Closed-form bounds for a C₂₂H₁₄ hydrocarbon with one square, three hexagons and one octagon in the Hubbard model

The molecule is C₂₂H₁₄, with the SMILES C1=CC=C2C=C3C(=CC=CC2=C1)C=CC1=C3C2=CC=C2C=C1. Its 22 carbons, numbered in that order, have one π orbital each, and the 26 bonds are 1–2–…–12, 13–14–…–22, 1–12, 4–11, 6–16, 7–13, 15–22 and 17–20. The Hamiltonian is H = −t Σ hᵢⱼ + U Σ nᵢ↑nᵢ↓, where hᵢⱼ = Σσ (c†ᵢσ cⱼσ + h.c.) hops along a bond. Here t = 1 and U = 1, so energies are in units of t.

We bracket E₀, the lowest energy of this finite lattice model with 22 π electrons, from the bond graph and its spectrum. Working figures are rounded, while bounds come from interval arithmetic.

Bounds are rounded outwards (lower ones down, upper ones up), and working figures to the nearest. Gaps and percentages come from the printed bounds.

The graph is bipartite, with the 11 atoms 1, 3, 5, 7, 9, 11, 14, 16, 18, 20 and 22 on one sublattice and 11 on the other, so by Lieb's theorem the ground state has spin 0. Its adjacency matrix A has no zero eigenvalues, and the eigenvalues are ±x, where y = x² solves y¹¹ − 26y¹⁰ + 285y⁹ − … − 1 = 0. So x = 2.5375, 2.2765, 2.0382, 1.6725, 1.5645, 1.3396, 1.1542, 1, 0.8841, 0.2489 and 0.0954. Dropping the repulsion gives E₀ ≥ −2Σx ≥ −29.623.

Langer and Mattis's bound splits H − 5.5 by spin, into two copies of Tσ + 0.25Σsᵢ(nᵢσ − ½), where Tσ is one spin's hopping and sᵢ = 2nᵢ,−σ − 1 = ±1 is conserved. With s the diagonal matrix of those signs, each is at least −½tr√(A² + 0.0625 − 0.25(As + sA)). Changing sign on one sublattice reverses only the last term, so by concavity it can be dropped:
E₀ ≥ 5.5 − tr√(A² + 0.0625) ≈ 5.5 − 2(2.5498 + 2.2902 + 2.0535 + 1.6911 + 1.5843 + 1.3627 + 1.1810 + 1.0308 + 0.9188 + 0.3528 + 0.2676) = −25.0652, and the certified bound is E₀ ≥ −25.066.

Counting closed walks avoids the eigenvalues. From tr A² = 52, Jensen's inequality gives E₀ ≥ 5.5 − 22√(26/11 + 0.0625) ≥ −28.768. The graph has 26 bonds, 38 two-bond paths, 56 three-bond paths, eight three-armed stars, one 4-cycle, two tailed 4-cycles and three 6-cycles, so tr A⁴ = 2×26 + 4×38 + 8×1 = 212 and tr A⁶ = 2×26 + 12×38 + 6×56 + 12×8 + 48×1 + 12×2 + 12×3 = 1048. The Gauss rule with these moments of y = x² has nodes at the roots of 245y² − 1504y + 1194, 0.93686 and 5.20191, with weights 14.64041 and 7.35959. It can only overestimate √(y + 0.0625), whose fourth derivative is negative, so E₀ ≥ −26.022, which recovers 74% of the 3.702 that Jensen lost.

From above, the free determinant has double occupancy 1/4 on each atom, so E₀ ≤ 5.5 − 2Σx ≤ −24.122. A self-consistent unrestricted determinant reaches −24.126, with |n↑ − n↓| = 0.20 (10), 0.19 (8), 0.17 (5), 0.16 (18), 0.15 (19), 0.12 (20), 0.11 (22), 0.10 (7, 9, 14, 17), 0.09 (6), 0.06 (2, 4, 11, 12, 13), 0.05 (1, 3, 15, 21) and 0.04 (16) on the atoms in brackets.

The free determinant Φ can also be mixed with Σ(nᵢ↑ − ½)(nᵢ↓ − ½)Φ. Φ's bond orders pᵢⱼ = (sign A)ᵢⱼ run from 0.331 on 19–20 to 0.772 on 18–19. Before rounding, they have Σp⁴ = 3.673 over all pairs and Σp³ = 5.528 over bonds. By Wick's theorem the new state has norm² v = (22 + 2×3.673)/16 = 1.834, and lies (29.623 + 2×5.528)/(4v) = 5.545 above Φ. This two-state mixture has about −24.123 + 2.7725 − √(2.7725² + v), and gives E₀ ≤ −24.436.

With the two-state mixture, −25.066 ≤ E₀ ≤ −24.436, a gap of 2.6% of that state's binding energy from separate atoms. Redoing the closed-form constructions at other U gives:

U | E₀ ≥ | ≤ free determinant | ≤ two-state mixture | gap to the best of these
0.25 | −28.326 | −28.247 | −28.268 | 0.21%
0.5 | −27.155 | −26.872 | −26.954 | 0.75%
2 | −21.586 | −18.622 | −19.726 | 9.4%
3 | −18.801 | −13.122 | −15.269 | 23%
4 | −16.546 | −7.622 | −10.935 | 51%